Two equal rooms joined by two doors

The hard box 0 < x < 20, 0 < y < 11 has a thin hard wall at x = 10, open for 2 < y < 4 and 7 < y < 9. Bound the lowest levels of the continuum −∇².

Bounds, including those on the lowest level's shift, are rounded outwards (lower ones down, upper ones up). Gaps and the shift come from the printed numbers.

Without the wall, the first levels are 521π²/48400 = 0.1062 and 221π²/12100 = 0.18026302. With the doors shut, the first is 221π²/12100 = 0.18026302. At energy E, the mode sin qy with q = mπ/11 has κ = √(q² − E), and with unit value at the wall and zero at both ends, its slope drops there by D = 2κ coth 10κ.

Weinstein's method lowers the levels by relaxing ψ = 0 on the wall to the single condition ∫gψ dy = 0. Take g = 2 on (0, 1.75), 10 on (1.75, 2), 12 on (4, 4.25), 5 on (4.25, 6.75), 12 on (6.75, 7), 10 on (9, 9.25) and 2 on (9.25, 11), so that G = ∫g sin qy dy = [2 + 8 cos(7q/4) − 10 cos(2q) + 12 cos(4q) − 7 cos(17q/4) + 7 cos(27q/4) − 12 cos(7q) + 10 cos(9q) − 8 cos(37q/4) − 2 cos(11q)]/q. At E = 0.172:

m | κ | D | G | G²/D ≤
1 | 0.300721i | −4.449 | 22.042 | −109.2
3 | 0.7497 | 1.499 | −3.213 | 6.9
5 | 1.3664 | 2.733 | 11.829 | 51.2
7 | 1.9557 | 3.911 | 3.542 | 3.3
9 | 2.5367 | 5.073 | −8.725 | 15.1
11 | 3.114 | 6.228 | 2.997 | 1.5
13 | 3.6896 | 7.379 | 2.579 | 1.0
15 | 4.264 | 8.528 | 1.883 | 0.5
17 | 4.8374 | 9.675 | 7.573 | 6.0
19 | 5.411 | 10.82 | −4.687 | 2.1

The modes that the table skips have G = 0. The later terms add at most 11.7, for a total of at most −9.9. A negative total means that the constraint removes the one level below E, so λ₁ ≥ 0.172. From above, let ψ solve −∇²ψ = Eψ in each room. Across the doors it is piecewise linear, with 0 at the ends and 5 at 2.5, 6 at 3, 6 at 3.5, 6 at 7.5, 6 at 8 and 5 at 8.5. Its transform is F = [−10 sin(2q) + 8 sin(5q/2) + 2 sin(3q) + 12 sin(7q/2) − 12 sin(4q) − 12 sin(7q) + 12 sin(15q/2) + 2 sin(8q) + 8 sin(17q/2) − 10 sin(9q)]/q². At E = 0.175:

m | κ | D | F | F²D ≤
1 | 0.305668i | −7.182 | 12.8345 | −1183
3 | 0.74773 | 1.4955 | 8.1778 | 101
5 | 1.36535 | 2.7307 | −12.7367 | 443
7 | 1.955 | 3.910 | −2.353 | 22
9 | 2.536 | 5.072 | 7.952 | 321
11 | 3.1136 | 6.227 | −0.811 | 5
13 | 3.689 | 7.378 | −2.034 | 31
15 | 4.2635 | 8.527 | 0.552 | 3
17 | 4.837 | 9.674 | −1.416 | 20
19 | 5.410 | 10.82 | 0.942 | 10

The modes that the table skips have F = 0. The later terms add at most 87, for a total of at most −140. This has the sign of ∫|∇ψ|² − Eψ², so λ₁ ≤ 0.175. With several functions of each kind the sums become matrices, whose negative eigenvalues count the levels. The first row below starts afresh, with a constant g on each piece of wall and a single hat function in each door, and later rows subdivide these, most finely near the wall's tips. Levels that the first row already fixes to within 0.05% are left out.

functions g, ψ | λ₁ | λ₃ | λ₅ | λ₁'s gap/shift | time
3, 2 | 0.1705 to 0.1754 | 0.388 to 0.416 | 0.434 to 0.456 | 71% | 70 ms
14, 10 | 0.17297 to 0.17383 | 0.4110 to 0.4129 | 0.4454 to 0.4492 | 13% | 0.1 s
26, 18 | 0.17328 to 0.17351 | 0.4117 to 0.4123 | 0.4467 to 0.4478 | 3.4% | 0.2 s
52, 38 | 0.173378 to 0.173399 | 0.4119 to 0.4120 | 0.4472 to 0.4473 | 0.31% | 0.4 s

The shift of λ₁ from the shut room is 0.006864 to 0.006886, and the table divides by the first. This shift is also the splitting from the lowest odd state, since that ignores the doors.